The ⁶O terms of g⁹ with contact repulsion: a test of Hund's first rule by pair counting

Nine spin-½ fermions occupy the 18 states of one l = 4 shell, without spin–orbit coupling. With n_λ the number of pairs of orbital angular momentum λ,
H = 100 n₀ + 26 n₂ + 16 n₄ + 14 n₆ + 20 n₈,
scaled and rounded from a contact repulsion. Bound E, the lowest of the three ⁶O terms, and compare it with the term that Hund's rules pick.

Bounds are rounded outwards (lower ones down, upper ones up), and the certificate's collected terms down. Gaps and percentages come from the printed numbers.

Hund's term ¹⁰S occurs once and contains the determinant with m = 4, …, −4 up. That has n₁ = 3, n₃ = 7, n₅ = 11 and n₇ = 15, so E(¹⁰S) = 0.

Minimizing ⟨H⟩ over mean n_λ ≥ 0, under conditions that every state obeys, bounds E from below. Of the 36 pairs, spin 5/2 makes Y = n₁ + n₃ + n₅ + n₇ = S(S + 1)/2 + 3·9·7/8 = 28 triplets. L = 11 fixes X = 2 n₁ + 6 n₂ + 12 n₃ + 20 n₄ + 30 n₅ + 42 n₆ + 56 n₇ + 72 n₈ at 132 + 9·7·20 = 1392. So E ≥ 112.0, at n₅ = 256/13, n₆ = 8 and n₇ = 108/13. The squares of the charge and spin multipoles of rank k ≤ 8 can't be negative: G_k = 9 + 2 Σ R_k n_λ ≥ 0 and G′_k = 27 + 2 (Σ_(λ odd) − 3 Σ_(λ even)) R_k n_λ ≥ 0, with the 6j symbol R_k = 9(−1)^λ{4 4 λ; 4 4 k}. With v particles unpaired (the seniority), the quasi-spin Casimir gives n₀ = (9 − v)(11 − v)/36. The levels divide into 2 with v = 7 and 1 with v = 9, so n₀ ≤ 2/9.

Each step imposes the violated condition that raises the bound most. Only the closest runners-up are named, and bounds come from the unrounded minima.
1. G₂ = 9 + (1540 n₀ + 1309 n₁ + 883 n₂ + 334 n₃ − 230 n₄ − 665 n₅ − 791 n₆ − 392 n₇ + 784 n₈)/770 is −20.5 there. Imposing G₂ ≥ 0 gains nothing, but moves the minimum to n₁ = 125/18, n₅ = 137/26, n₆ = 8 and n₇ ≈ 15.79.
2. G₃ = 9 − (770 n₀ + 539 n₁ + 167 n₂ − 191 n₃ − 365 n₄ − 245 n₅ + 119 n₆ + 392 n₇ − 196 n₈)/385 is −15.9 there. Imposing G₃ ≥ 0 gives E ≥ 121.4, at n₃ ≈ 11.59, n₅ ≈ 1.90, n₆ ≈ 6.42, n₇ ≈ 14.51 and n₈ ≈ 1.58. In its place, G₈ (which was −2.3) would give no gain and G′₅ (which was −5.6) would give no gain.
3. G₄ = 9 + (2002 n₀ + 1001 n₁ − 299 n₂ − 949 n₃ − 467 n₄ + 581 n₅ + 721 n₆ − 784 n₇ + 196 n₈)/1001 is −7.3 there. Imposing G₄ ≥ 0 gives E ≥ 124.4, at n₁ = 112/75, n₃ ≈ 8.208, n₅ ≈ 5.093, n₆ ≈ 5.927, n₇ ≈ 13.206 and n₈ ≈ 2.073. In its place, G′₄ (which was −9.1) would give 124.2.
4. G′₄ = 27 − (6006 n₀ − 1001 n₁ − 897 n₂ + 949 n₃ − 1401 n₄ − 581 n₅ + 2163 n₆ + 784 n₇ + 588 n₈)/1001 is −0.70 there. Imposing G′₄ ≥ 0 gives E ≥ 124.6, at n₁ = 1.535, n₃ ≈ 8.04, n₄ ≈ 0.153, n₅ ≈ 5.15, n₆ ≈ 5.79, n₇ ≈ 13.28 and n₈ ≈ 2.06.
Now all 16 hold. For a certificate, subtract the conditions with rounded multipliers, collect terms, and give all 36 pairs the lowest coefficient:
H ≥ H − 1.39 G₂ − 0.974 G₃ − 0.0343 G₄ − 0.328 G′₄ + 15.3 (Y − 28) − 0.062 (X − 1392)
≥ −372.537 + 101.067 n₀ + 13.814 n₁ + 24.172 n₂ + 13.813 n₃ + 13.808 n₄ + 13.810 n₅ + 13.809 n₆ + 13.811 n₇ + 13.810 n₈
≥ −372.537 + 36·13.808 ≥ 124.5. The unrounded certificate, which isn't printed, proves the stronger 124.6.

The best ⁶O vector in 8 determinants, with n_λ ≈ 0, 2.00, 0.85, 5.08, 1.48, 8.76, 2.00, 12.17, 3.67, gives E ≤ 147.2. Its excess of 22.7 over 124.5 comes from the certificate's terms (multiplier times value in the unrounded state), led by 10.364·0.851 for n₂ (39%), 0.328·16.1 for G′₄ (23%), 1.39·3.06 for G₂ (19%) and 0.974·4.18 for G₃ (18%). The linear program (4 ms) leaves a gap of 15% of 147.2, that vector's distance to ¹⁰S. For O cubic in the fermion operators, O†O + OO† ≥ 0 has no three-body part. These T1 and T2 conditions (0.1 s) raise the bound to 133.4 (gap 9.4%).
So 133.4 ≤ E − E(¹⁰S) ≤ 147.2, with the lower bound from the run with T1 and T2, whose own certificate isn't printed. The ⁶O terms obey Hund's first rule, as the sum rules already show.

Lower and upper bounds on the lowest term of each of these types, measured from ¹⁰S:
term | how many | linear program | + T1, T2 | at most
⁶I | 12 | 119.0 | 127.9 | 136.4
⁶K | 9 | 119.9 | 128.6 | 132.7
⁶L | 9 | 120.9 | 129.5 | 140.6
⁶M | 6 | 122.0 | 130.7 | 140.6
⁶N | 6 | 123.3 | 132.0 | 137.8
⁶O | 3 | 124.6 | 133.4 | 147.2
⁶Q | 3 | 126.1 | 135.1 | 142.9
⁶R | 1 | 147.1 | 157.4 | 160.6
⁶T | 1 | 129.9 | 138.9 | 141.7